Positive kernels for the spin-½ chain with Ising couplings (1/r)(3/4)^(r − 1), a transverse field and short-range Ising bonds

Each site n ∈ ℤ has a spin Sₙ of length ½ (ħ = 1), and

H = Σₙ Σᵣ J(r) SˣₙSˣₙ₊ᵣ + Σₙ [−0.25 Sᶻₙ − 1.5 SˣₙSˣₙ₊₁],

with J(r) = (1/r)(3/4)^(r − 1) for every r ≥ 1. Bound the ground-state energy per site, e, with no cut-off on the range.

Bounds are rounded outwards (lower ones down, upper ones up), and each term of a lower bound, such as the self-energy, is rounded down. Gaps and percentages come from the printed numbers.

For a block of ℓ adjacent spins with total spin T, let Q(ℓ) = (Tˣ)² ≥ 0. Summed over positions, it holds each pair at distance r < ℓ with weight 2(ℓ − r), and each (Sˣₙ)² with weight ℓ. Since J = 1, 3/8, 3/16, 27/256, 81/1280, 81/2048, … is convex, the numbers a(ℓ) = [J(ℓ − 1) − 2J(ℓ) + J(ℓ + 1)]/2 are positive: a(4) = 51/2560, a(5) ≈ 0.00923, a(6) ≈ 0.00480, a(7) ≈ 0.00269, …. Per site, the sum of a(ℓ)Q(ℓ) over ℓ ≥ 4 is ½G(0) (Sˣₙ)² + Σᵣ G(r) SˣₙSˣₙ₊ᵣ, where G equals J for r ≥ 3 and continues inwards along a straight line, G(2) = 69/256, G(1) = 45/128 and G(0) = 111/256. G is called a positive kernel because this operator is nonnegative. Odd blocks have half-integer spin and Q ≥ 1/4, so it is even at least (1/4)[a(5) + a(7) + …] ≥ 0.0034.

Taking that operator out of H leaves J − G = 83/128 at r = 1 and 27/256 at r = 2, the short-range terms, and the self-energy −(111/512) (Sˣₙ)² = −111/2048. Apart from that constant, this is the sum of the translates of

K = −(109/256) (Sˣ₁Sˣ₂ + Sˣ₂Sˣ₃) + (27/256) Sˣ₁Sˣ₃ − (1/12) (Sᶻ₁ + Sᶻ₂ + Sᶻ₃),

and so at least K's lowest level per site. The sectors of K begin at −0.21911 for even parity of the number of steps down from all spins up and −0.204 for odd. So e ≥ −0.2192 − 0.0542 + 0.0034 = −0.27.

A matrix-product state of bond dimension 24, with blocks of over 49 spins bounded piecewise by Cauchy–Schwarz, gives e ≤ −0.1721. It has ⟨Q(4)⟩ = 1.11, ⟨Q(5)⟩ = 1.04, ⟨Q(6)⟩ = 0.95, ⟨Q(7)⟩ = 1.00 and ⟨Q(12)⟩ = 1.69. Its Σ a(ℓ)[⟨Q(ℓ)⟩ − min Q(ℓ)] over 4 ≤ ℓ ≤ 49 is 0.042, which is 43% of the gap from −0.1721 down to −0.27.

Using only blocks with ℓ ≥ 6 gives G(0), …, G(4) ≈ 0.1819, 0.1582, 0.1345, 0.1107, 0.0870, so J − G ≈ 0.8418, 0.2405, 0.0768, 0.0185. Sharing each remaining term unevenly among its copies on five spins gives

K = −0.12 Sˣ₁Sˣ₂ − 0.2091 Sˣ₂Sˣ₃ − 0.2091 Sˣ₃Sˣ₄ − 0.12 Sˣ₄Sˣ₅ + 0.08 Sˣ₁Sˣ₃ + 0.0805 Sˣ₂Sˣ₄ + 0.08 Sˣ₃Sˣ₅ + 0.0384 Sˣ₁Sˣ₄ + 0.0384 Sˣ₂Sˣ₅ + 0.0185 Sˣ₁Sˣ₅ − 0.02 Sᶻ₁ − 0.08 Sᶻ₂ − 0.05 Sᶻ₃ − 0.08 Sᶻ₄ − 0.02 Sᶻ₅.

The sectors of K begin at −0.17434 for even parity and −0.167 for odd. So e ≥ −0.1744 − 0.0228 (self-energy) + 0.0010 (odd blocks) − 0.0001 (rounding of the couplings) = −0.1963.

Below, couplings that fit in a cluster are bounded by minimizing over density matrices with equal left and right marginals. The longer ones are each set to their least value, −0.25 J(r), or absorbed in a kernel that equals J at those distances. It is the straight line, or an optimized one that may hold any squares of weighted sums of 25 adjacent spins and reweight the odd blocks. A gap is the distance to −0.1721 as a fraction of |e| ≈ 0.1721.

spins | ΣJ beyond the cluster | bond by bond | gap | straight line | gap | optimized | gap | its time
3 | 0.47 | −0.289 | 68% | −0.265 | 54% | −0.212 | 23% | 0.09 s
4 | 0.29 | −0.256 | 49% | −0.209 | 21% | −0.196 | 14% | 0.1 s
5 | 0.18 | −0.233 | 35% | −0.193 | 12% | −0.188 | 9.2% | 0.1 s
6 | 0.12 | −0.215 | 25% | −0.187 | 8.7% | −0.184 | 6.9% | 0.2 s
7 | 0.078 | −0.201 | 17% | −0.184 | 6.9% | −0.1815 | 5.5% | 1 s

Altogether −0.1815 ≤ e ≤ −0.1721. The lower bound comes from the table's optimized entry for seven spins, by a separate certificate that is not printed. On seven spins the optimized kernel leaves a gap of 0.0094, 3.1 times smaller than the 0.0289 from bounding far bonds one by one. The kernels there, and the uncertified means of SˣₙSˣₙ₊ᵣ, are:

r | J | straight-line G | optimized G | mean with the optimized G | in the trial state
0 | – | 0.087 | 0.061 | – | –
1 | 1.0 | 0.078 | 0.037 | 0.089 | 0.084
2 | 0.38 | 0.069 | 0.035 | −0.034 | −0.042
3 | 0.19 | 0.060 | 0.038 | −0.121 | −0.113
4 | 0.11 | 0.052 | 0.038 | −0.121 | −0.089
5 | 0.063 | 0.043 | 0.029 | −0.034 | −0.006
6 | 0.040 | 0.034 | 0.017 | 0.089 | 0.064